Dicke model of 5 + 1 qubits with a diamagnetic term

Qubits with Pauli matrices X, Y, Z form groups of N = 5 and 1, and Σₛ sums over group s. They couple to an untruncated mode through q = a + a† and yₛ = ΣₛXᵢ/√Nₛ. In units of a's quantum,
H = a†a + 0.5Σ₁Zᵢ + 2Σ₂Zᵢ + 0.25q² + 0.3qy₁ + 0.3qy₂.
Enclose the ground energy E over all spin sectors, and ⟨q²⟩.

Bounds and percentage ranges are rounded outwards (lower ends down, upper ends up), and product states' energies are rounded up. Gaps and percentage errors come from the printed numbers.

With |A|² = A†A, a†a = |a − a†|²/4 + q²/4 − 1/2, so the commuting coordinates x = (q, y₁, y₂) have the potential xᵀKx/4, with K = [2, 0.6, 0.6; 0.6, 0, 0; 0.6, 0, 0]. The qubits' splittings are Δ = 1, 4. If each group were an oscillator (Holstein–Primakoff), the squared frequencies would be the eigenvalues of diag(1, 1, 4)(K + diag(0, 1, 4)), so z³ − 19z² + 48.2z − 24.8 = 0 and z ≈ 0.701, 2.20, 16.1. The unrounded roots estimate E as (Σ√z − 6)/2 − 4.5 ≈ −4.33390. A product state with ⟨X⟩ = 0, 0, and each mode in its best Gaussian state, gives E ≤ −4.29289. Ritz's method on 372 permutation-symmetric states about it gives E ≤ −4.33343, a gain of C ≈ 0.0405.

From below, subtract |A|²/4 for one operator A on each mode and each qubit, as if the ground state were a Gaussian in x.
For a: A = (a − a†) + 1.372q + 0.257y₁ + 0.112y₂. Its commutator leaves (1.372 − 1)/2 = 0.186.
For a qubit of group 1: A = −icY + 1.01(X − y₁/√5) + (0.255q + 0.975y₁ − 0.005y₂)/√5. Its own X has the weight 1.01 + (0.975 − 1.01)/5 = 1.003, so c = 1/1.003 ≈ 0.997009 makes the commutator supply 0.5Z. In the sum over the group, Σ(X − y/√N)² = N − y² and its cross terms cancel, so the group costs 5(c² + 1.01²)/4 ≤ 2.51766.
For the single qubit: A = −icY + 0.223q − 0.011y₁ + 2.005y₂, with c = 4/2.005. Adding 2.009²(y₂² − 1)/4 = 0 makes its cost (c² + 2.009²)/4 ≤ 2.00404.
Let W's rows be the linear forms in x that end each A. What is left of K is
K + diag(0, 1.01², 2.009²) − WᵀW = [0.002862, 0.001224, 0.000496; 0.001224, 0.003305, −0.001854; 0.000496, −0.001854, 0.003487].
That is positive semidefinite, with the nonzero pivots 0.0029, 0.0028, 0.0019, so E ≥ 0.186 − 2.51766 − 2.00404 = −4.3357.

With more digits, and with parts of W left out:
restriction | lower bound | gap/C | time
no x in the mode's A (adiabatic) | −5.001 | 16 | 10 ms
W diagonal | −4.874 | 13 | 10 ms
no q in the qubits' A | −4.387 | 1.3 | 10 ms
no y in the mode's A | −4.377 | 1.1 | 10 ms
no restriction | −4.33357 | 0.0035 | 10 ms
The oscillator estimate is too low by 0.81% to 1.2% of C.

Re-optimized squares give H + 0.01q² ≥ −4.32588 and H − 0.01q² ≥ −4.34135. Subtracting E ≤ −4.33343 and dividing shows 0.755 ≤ ⟨q²⟩ ≤ 0.792 in the ground state, where a's vacuum has 1.

With one thing changed, and C taken afresh in each row:
change | product state's energy (⟨X⟩ = 0) | oscillator estimate | E | gap/C
mode–qubit couplings × 0.25 | −4.2928932 | −4.2952854 | [−4.2952847, −4.2952840] | 2.9e-4
× 0.5 | −4.2928932 | −4.3025858 | [−4.3025692, −4.3025629] | 6.5e-4
× 0.75 | −4.292893 | −4.315196 | [−4.315102, −4.315068] | 0.0015
× 1.5 | −4.2928 | −4.3966 | [−4.3939, −4.3928] | 0.011
× 2 | −4.2928 | −4.5421 | [−4.5110, −4.5025] | 0.041
each N × 4 | −17.792893 | −17.833900 | [−17.833815, −17.833781] | 8.3e-4
each N × 20 | −89.7928932 | −89.8339003 | [−89.8338834, −89.8338764] | 1.7e-4